Weighted Anderson clusters for a spin-½ Heisenberg strip with three sites, one square and six pentagons per cell

Each cell n ∈ ℤ has spins aₙ, bₙ and cₙ of length ½ (ħ = 1), and

H = Σₙ [1.5 (aₙ·bₙ + cₙ·cₙ₊₁) + aₙ·bₙ₊₁ + bₙ·aₙ₊₁ + bₙ·cₙ₊₁ + cₙ·aₙ₊₂].

Bound the ground-state energy per cell, e, by sharing each coupling among its copies in a finite cluster, equally and then optimally.

Gaps come from the printed, rounded bounds.

If the translates of K add up to H, then e is at least K's lowest level. All bounds are verified and rounded outwards. On the consecutive sites c₁, a₂, b₂, c₂, a₃, b₃, c₃ (written c₁…c₃), equal shares give

K = (3/4) (a₂·b₂ + a₃·b₃ + c₁·c₂ + c₂·c₃) + a₂·b₃ + b₂·a₃ + b₂·c₃ + c₁·a₃.

The sectors of K begin at −2.687 for total spin ½ (14 multiplets), −1.790 for 3/2 (14), −0.475 for 5/2 (6) and 1.75 for 7/2 (1). So e ≥ −2.687.

On b₁…a₄, equal shares give

K = (3/4) (a₂·b₂ + a₃·b₃ + c₁·c₂ + c₂·c₃) + a₂·b₃ + (1/3) (b₁·a₂ + b₂·a₃ + b₃·a₄) + (1/2) (b₁·c₂ + b₂·c₃ + c₁·a₃ + c₂·a₄).

The sectors of K begin at −2.4651 for total spin ½ (42 multiplets), −2.444 for 3/2 (48), −1.617 for 5/2 (27), −0.003 for 7/2 (8) and 1.75 for 9/2 (1). So e ≥ −2.466.

The lowest multiplet has ⟨b₁·a₂⟩ = −0.23, ⟨b₂·a₃⟩ = −0.16 and ⟨b₃·a₄⟩ = −0.23; ⟨b₁·c₂⟩ = −0.31 and ⟨b₂·c₃⟩ = −0.47; ⟨c₁·a₃⟩ = −0.47 and ⟨c₂·a₄⟩ = −0.31. To first order, moving part of a positive coupling to a copy with a higher mean raises the level, though the joint optimum need not follow this for every copy. Optimizing and rounding gives

K = 0.75 a₂·b₂ + 0.75 a₃·b₃ + a₂·b₃ + 0.45 b₁·a₂ + 0.1 b₂·a₃ + 0.45 b₃·a₄ + 0.65 b₁·c₂ + 0.35 b₂·c₃ + 0.35 c₁·a₃ + 0.65 c₂·a₄ + 0.75 c₁·c₂ + 0.75 c₂·c₃.

The sectors of K begin at −2.445 for total spin ½, −2.441 for 3/2, −1.784 for 5/2, −0.051 for 7/2 and 1.75 for 9/2. So e ≥ −2.445. This cluster's −2.444 in the table below uses the shares before rounding.

Matrix-product states of bond dimension χ give e ≤ −1.671 (χ = 2), −1.978 (χ = 4), −2.124 (χ = 8), −2.158 (χ = 16), −2.166 (χ = 32) and −2.167 (χ = 48). For 11 of the 22 clusters tried, picked by their results, the table has the lower bound with equal shares, that level's total spin, and the bound with optimized shares. A gap is the distance to −2.167 as a fraction of |e| ≈ 2.167.

cluster | spins | states | equal shares | total spin | gap | optimized | gap | time
c₁…c₃ | 7 | 128 | −2.687 | ½ | 24% | −2.687 | 24% | 0.01 s
b₁…c₃ | 8 | 256 | −2.644 | 0 | 22% | −2.630 | 21% | 0.04 s
b₁…a₄ | 9 | 512 | −2.466 | ½ | 14% | −2.444 | 13% | 0.04 s
a₁…a₄ | 10 | 1024 | −2.425 | 0 | 12% | −2.387 | 10% | 0.1 s
a₁…b₄ | 11 | 2048 | −2.415 | ½ | 11% | −2.362 | 9.0% | 0.2 s
b₁…c₄ | 11 | 2048 | −2.442 | ½ | 13% | −2.350 | 8.4% | 0.2 s
c₁…a₅ | 11 | 2048 | −2.442 | ½ | 13% | −2.350 | 8.4% | 0.2 s
b₁…a₅ | 12 | 4096 | −2.446 | 0 | 13% | −2.332 | 7.6% | 0.8 s
a₁…a₅ | 13 | 8192 | −2.434 | ½ | 12% | −2.310 | 6.6% | 1 s
b₁…c₅ | 14 | 16384 | −2.330 | 1 | 7.5% | −2.251 | 3.9% | 2 s
c₁…a₆ | 14 | 16384 | −2.330 | 1 | 7.5% | −2.251 | 3.9% | 2 s

So −2.251 ≤ e ≤ −2.167. The lower bound comes from the row c₁…a₆, whose shares are listed below. On b₁…c₄ optimizing gains 0.092. With the rest kept equal, reweighting aₙ·bₙ and cₙ·cₙ₊₁ alone recovers 93% of the unrounded gain; aₙ·bₙ₊₁, bₙ·aₙ₊₁, bₙ·cₙ₊₁ and cₙ·aₙ₊₂ alone, 38% (separate gains need not add up).

On c₁…a₆, the rounded shares below, listed from left to right, prove e ≥ −2.251. At the optimum, some state of the lowest level gives all copies of a term one mean. The means are uncertified.

term | copies' means at equal shares | new shares | common mean at the optimum | trial state
aₙ·bₙ | −0.56, −0.53, −0.46, −0.56 | 0.04, 0.66, 0.63, 0.17 | −0.530 | −0.569
aₙ·bₙ₊₁ | −0.35, −0.25, −0.33 | 0.25, 0.45, 0.3 | −0.287 | −0.248
bₙ·aₙ₊₁ | −0.32, −0.22, −0.32, −0.24 | 0.23, 0.42, 0.24, 0.11 | −0.259 | −0.246
bₙ·cₙ₊₁ | −0.19, −0.06, −0.27 | 0.24, 0.47, 0.29 | −0.144 | −0.096
cₙ·aₙ₊₂ | −0.06, −0.14, 0.03, −0.32 | 0.25, 0.34, 0.3, 0.11 | −0.122 | −0.096
cₙ·cₙ₊₁ | −0.55, −0.37, −0.38, −0.44 | 0.23, 0.45, 0.52, 0.3 | −0.429 | −0.419

Periodic rings have the uncertified energies per cell −1.9110 for 3 cells (above [−2.251, −2.167]), −2.2702 for 4 (below) and −2.0693 for 5 (above).

With coupling J on aₙ·bₙ and cₙ·cₙ₊₁, the cluster b₁…a₄ has these rounded best shares. The upper bounds use χ ≤ 16.

J | equal-share bound | shares of aₙ·bₙ | bₙ·aₙ₊₁ | bₙ·cₙ₊₁ | cₙ·aₙ₊₂ | cₙ·cₙ₊₁ | e ≥ | e ≤
0.375 | −2.065 | 0.1875, 0.1875 | 0.5, 0, 0.5 | 1, 0 | 0, 1 | 0.1875, 0.1875 | −1.862 | −1.320
0.75 | −2.137 | 0.375, 0.375 | 0.5, 0, 0.5 | 0.9, 0.1 | 0.1, 0.9 | 0.375, 0.375 | −1.985 | −1.485
2.25 | −3.219 | 1.125, 1.125 | 0.5, 0, 0.5 | 0.5, 0.5 | 0.5, 0.5 | 1.125, 1.125 | −3.159 | −2.943
3 | −4.073 | 1.5, 1.5 | 0.5, 0, 0.5 | 0.4, 0.6 | 0.6, 0.4 | 1.5, 1.5 | −4.006 | −3.776